Four strictly correlated electrons in a row of two Gaussian dots

On a continuous line, the density ρ is a sum of normalized peaks, with weights 3 for exp(−0.5x²) and 1 for exp(−(x − 2)²). Pairs at distance d repel with w = 1/d. V is the least mean repulsion of any plan, a joint distribution of the four positions with density ρ.

Bounds on the repulsion are rounded outwards (lower ones down, upper ones up), but the terms of a sum to the nearest. Gaps come from the printed numbers.

Let N(x) be the mean number to the left of x. For falling, convex w, Seidl's plan is optimal (Colombo, De Pascale and Di Marino): draw t uniformly from (0, 1), and put the electrons where N(x) = t, t + 1, t + 2 and t + 3. It keeps the count in every interval as steady as whole numbers allow. Here the electrons' territories meet at x = −0.43, 0.42 and 1.45.

To bound its energy, cut t into K equal slices. Since w is convex, a pair's mean repulsion in a slice is at least w at its mean distance (Jensen), and at most the chord of w there, drawn across all distances that the positions' ranges allow (w at the least, if they are unbounded). For K = 5, with the chords from unrounded positions:
t | ranges of the positions | mean positions | repulsion ≥ | ≤
0 to 0.2 | −∞ to −1.50, −0.43 to −0.25, 0.42 to 0.60, 1.45 to 1.70 | −1.940, −0.342, 0.508, 1.574 | 0.626 + 0.408 + 0.285 + 1.176 + 0.522 + 0.938 ≥ 3.95 | 4.53
0.2 to 0.4 | −1.50 to −1.11, −0.25 to −0.08, 0.60 to 0.79, 1.70 to 1.96 | −1.290, −0.169, 0.694, 1.825 | 0.892 + 0.504 + 0.321 + 1.159 + 0.502 + 0.884 ≥ 4.26 | 4.43
0.4 to 0.6 | −1.11 to −0.84, −0.08 to 0.08, 0.79 to 1.00, 1.96 to 2.25 | −0.970, −0.002, 0.893, 2.098 | 1.033 + 0.537 + 0.326 + 1.117 + 0.476 + 0.830 ≥ 4.31 | 4.48
0.6 to 0.8 | −0.84 to −0.62, 0.08 to 0.25, 1.00 to 1.22, 2.25 to 2.63 | −0.729, 0.164, 1.107, 2.425 | 1.120 + 0.545 + 0.317 + 1.060 + 0.442 + 0.759 ≥ 4.24 | 4.41
0.8 to 1 | −0.62 to −0.43, 0.25 to 0.42, 1.22 to 1.45, 2.63 to ∞ | −0.53, 0.33, 1.33, 3.01 | 1.163 + 0.538 + 0.282 + 1.000 + 0.373 + 0.595 ≥ 3.95 | 4.44

Averaging over the slices, with the last upper bound standing for V in gap/V:
K | V ≥ | V ≤ | gap/V | time
1 | 4.06 | no bound | – | 0.01 s
2 | 4.11 | 6.22 | 51% | 0.01 s
5 | 4.142 | 4.458 | 7.6% | 0.02 s
20 | 4.1564 | 4.1835 | 0.65% | 0.08 s
100 | 4.15778 | 4.16006 | 0.055% | 0.4 s
500 | 4.157912 | 4.158171 | 0.0062% | 2 s

The dual certificate is the Kantorovich potential u, whose slope at x is the leftward force from the other electrons when one is at x. With u(−∞) = 0, uncertified and from unrounded positions:
x | ρ | N(x) | the others | u′ | u
−2.5 | 0.053 | 0.019 | −0.4, 0.4, 1.5 | 0.41 | 1.08
−2 | 0.16 | 0.068 | −0.4, 0.5, 1.5 | 0.62 | 1.33
−1.5 | 0.39 | 0.200 | −0.3, 0.6, 1.7 | 0.97 | 1.72
−1 | 0.73 | 0.476 | 0.0, 0.9, 2.1 | 1.44 | 2.32
−0.5 | 1.1 | 0.926 | 0.4, 1.4, 3.0 | 1.74 | 3.13
0 | 1.2 | 1.502 | −1.0, 0.9, 2.1 | 0.40 | 3.64
0.5 | 1.1 | 2.091 | −1.9, −0.3, 1.6 | −0.68 | 3.59
1 | 0.93 | 2.603 | −0.8, 0.1, 2.3 | −0.85 | 3.19
1.5 | 0.83 | 3.039 | −2.2, −0.4, 0.5 | −1.26 | 2.73
2 | 0.73 | 3.432 | −1.1, −0.1, 0.8 | −1.06 | 2.15
2.5 | 0.49 | 3.742 | −0.7, 0.2, 1.2 | −0.84 | 1.67
3 | 0.22 | 3.917 | −0.5, 0.3, 1.4 | −0.59 | 1.31
3.5 | 0.062 | 3.982 | −0.4, 0.4, 1.4 | −0.40 | 1.07

Moving the peaks, with their shapes fixed (K = 200):
centres | V ≥ | V ≤
0, 1 | 5.2802 | 5.2814
0, 1.5 | 4.68088 | 4.68186
0, 3 | 3.51113 | 3.51187
0, 4 | 3.19983 | 3.20050